Bounds on the magnetization of the periodic Anderson model on the two-leg ladder with flux π at n = 7/4

Spin-½ electrons move on an infinite one-dimensional lattice with sites A and B in each cell. Each site i also has a second orbital, labelled i′. Each cell's bonds, with the far end's cell offset in brackets, are of two types:
  α: A–A(1), with t = 1; B–B(1), with t = −1
  β (rungs): A–B, with t = 1
Each site has three bonds.

  H = −Σ_bonds t T_ij + Σ_sites [U₂ d_i′ − v T_ii′],

with T_ij = Σ_σ (c†_iσ c_jσ + h.c.), n_i = n_i↑ + n_i↓ and d_i = n_i↑ n_i↓. Here U₂ = 6 and v = 1. There are n = 7/4 electrons per site, or 7/2 per cell. Let m be twice the total Sᶻ per site, and e(m) the lowest energy per site at that m. How large can m be in a ground state, with and without a field term −b m?

Bounds are rounded outwards (lower ones down, upper ones up), and the lines' intercepts down; a tiny safety margin can shift even round values. Percentages come from the printed numbers, and the percentage of saturation is rounded up.

Lower bounds come from Anderson's argument. In a symmetry-averaged state equivalent terms have equal means, so one cell of H − μ Σ (n_i + n_i′) − 2bSᶻ has the same mean as any cluster operator h with the same total coefficient for each type of term. That mean is at least the lowest level of h over all particle numbers, or the sum of these if several clusters share h. All sites are equivalent. Symmetries may change signs of c, so within a type a hopping on a bond of opposite t counts with a minus sign. The coefficients are optimized on the sites A0 B0 (I) and A0 A1 (II), and then on A0 B0 A1, there with T_ij and S_i·S_j allowed on further pairs (S_i the spin at i), in 1 s a point. Sites are named by position, so B1 is site B of cell 1. Upper bounds are from matrix-product states of bond dimension up to 56. The gap between the two is given relative to the energy 0.835 that the lowest trial state gains over uncorrelated sites, filled at random so as to minimize just the on-site terms. These have energy −1.415.

At m = 1/4, with sites numbered from 1 as listed, the coefficients on two sites, at μ = 0.292 and b = 0, round to
  h on I = −0.667(T_11′ + T_22′)/2 − T_12 + 4(d_1′ + d_2′)/2 − 0.195(n_1 + n_2)/2 − 0.195(n_1′ + n_2′)/2.
  h on II = −1.333(T_11′ + T_22′)/2 − 2 T_12 + 8(d_1′ + d_2′)/2 − 0.389(n_1 + n_2)/2 − 0.389(n_1′ + n_2′)/2.
With 0, 1, 2, … electrons the lowest levels are about 0.00, −1.20, −2.39, −2.562, −2.562, −1.80, −0.73, 1.22, 3.22 on I; 0.00, −2.40, −4.79, −5.123, −5.122, −3.59, −1.46, 2.44, 6.44 on II. The proved minima give e ≥ [−2.5625 − 5.1226 + 0.292 × 3.5]/2 ≥ −3.332.

At m = 3/2, the coefficients on two sites, at μ = 0.094 and b = 3.209, round to
  h on I = −0.667(T_11′ + T_22′)/2 − T_12 + 4(d_1′ + d_2′)/2 − 0.063(n_1 + n_2)/2 − 0.063(n_1′ + n_2′)/2 − 4.279(Sᶻ_1 + Sᶻ_2)/2 − 4.279(Sᶻ_1′ + Sᶻ_2′)/2.
  h on II = −1.333(T_11′ + T_22′)/2 − 2 T_12 + 8(d_1′ + d_2′)/2 − 0.125(n_1 + n_2)/2 − 0.125(n_1′ + n_2′)/2 − 8.557(Sᶻ_1 + Sᶻ_2)/2 − 8.557(Sᶻ_1′ + Sᶻ_2′)/2.
The levels are about 0.00, −2.20, −3.40, −4.405, −4.405, −4.403, −2.47, 0.61, 3.75 on I; 0.00, −4.40, −6.81, −8.807, −8.807, −8.803, −4.93, 1.22, 7.50 on II. The proved minima give e ≥ [−4.4052 − 8.8074 + 0.094 × 3.5 + 3.209 × 3]/2 ≥ −1.629.

The table's other lower bounds, including all those on 3 sites, come from separate certificates that are not shown. Unless stated otherwise, what follows uses the better lower bound in each row. Full polarization is m = 7/4. Each certificate holds at every m, as a line of slope b below e(m).
m | lower bound, 2 sites | lower bound, 3 sites | upper bound | gap | the better bound's line
0 | −3.332 | −2.710 | −2.250 | 55% | −2.71
1/4 | −3.332 | −2.710 | −2.246 | 56% | −2.714 + 0.013m
3/4 | −3.307 | −2.633 | −2.148 | 58% | −2.903 + 0.36m
1 | −2.869 | −2.476 | −1.869 | 73% | −3.27 + 0.794m
5/4 | −2.431 | −2.095 | −1.621 | 57% | −4.545 + 1.96m
3/2 | −1.629 | −1.491 | −1.109 | 46% | −5.654 + 2.775m
7/4 | −0.826 | −0.751 | −0.616 | 16% | –
At full polarization any large enough b will do, so no line is listed.

Without a field, no line may lie above a trial energy at the ground state's m. Here the state with m = 0 reaches −2.250, so m ≤ (−2.250 + 4.545)/1.96 ≤ 1.18. That is 68% of saturation at most. By convexity and spin reversal e(0) is the minimum, so full polarization costs at least −0.751 + 2.250 = 1.499 and at most −0.616 + 2.710 = 2.094 per site. To beat the state with m = 5/4, saturation needs b ≥ (−0.751 + 1.621)/0.5 ≥ 1.740.

In a field, m minimizes e − bm. A line a + sm and a trial value Φ of e − bm then require a + (s − b)m ≤ Φ.
  At b = 0.6 the state with m = 3/4 reaches −2.598, so m ≤ (−2.598 + 5.654)/(2.775 − 0.6) ≤ 1.41.
  At b = 1.1 the state with m = 5/4 reaches −2.996, so m ≥ (−2.996 + 2.710)/(0 − 1.1) ≥ 0.26 and m ≤ (−2.996 + 5.654)/(2.775 − 1.1) ≤ 1.59.
  At b = 1.7 the state with m = 5/4 reaches −3.746, so m ≥ (−3.746 + 2.903)/(0.36 − 1.7) ≥ 0.62.
  At b = 2.2 the state with m = 7/4 reaches −4.466, so m ≥ (−4.466 + 3.270)/(0.794 − 2.2) ≥ 0.85.

Convexity also brackets the field that holds a given m between chords (lower limits under 0.01 are left out):
  m = 1/4: b ≤ (−1.621 + 2.710) ≤ 1.09
  m = 3/4: b ≤ (−0.616 + 2.633) ≤ 2.02
  m = 1: b ≤ (−0.616 + 2.476)/0.75 ≤ 2.48
  m = 5/4: b ≥ (−2.095 + 2.246) ≥ 0.15 and b ≤ (−0.616 + 2.095)/0.5 ≤ 2.96
  m = 3/2: b ≥ (−1.491 + 2.148)/0.75 ≥ 0.87 and b ≤ (−0.616 + 1.491)/0.25 ≤ 3.50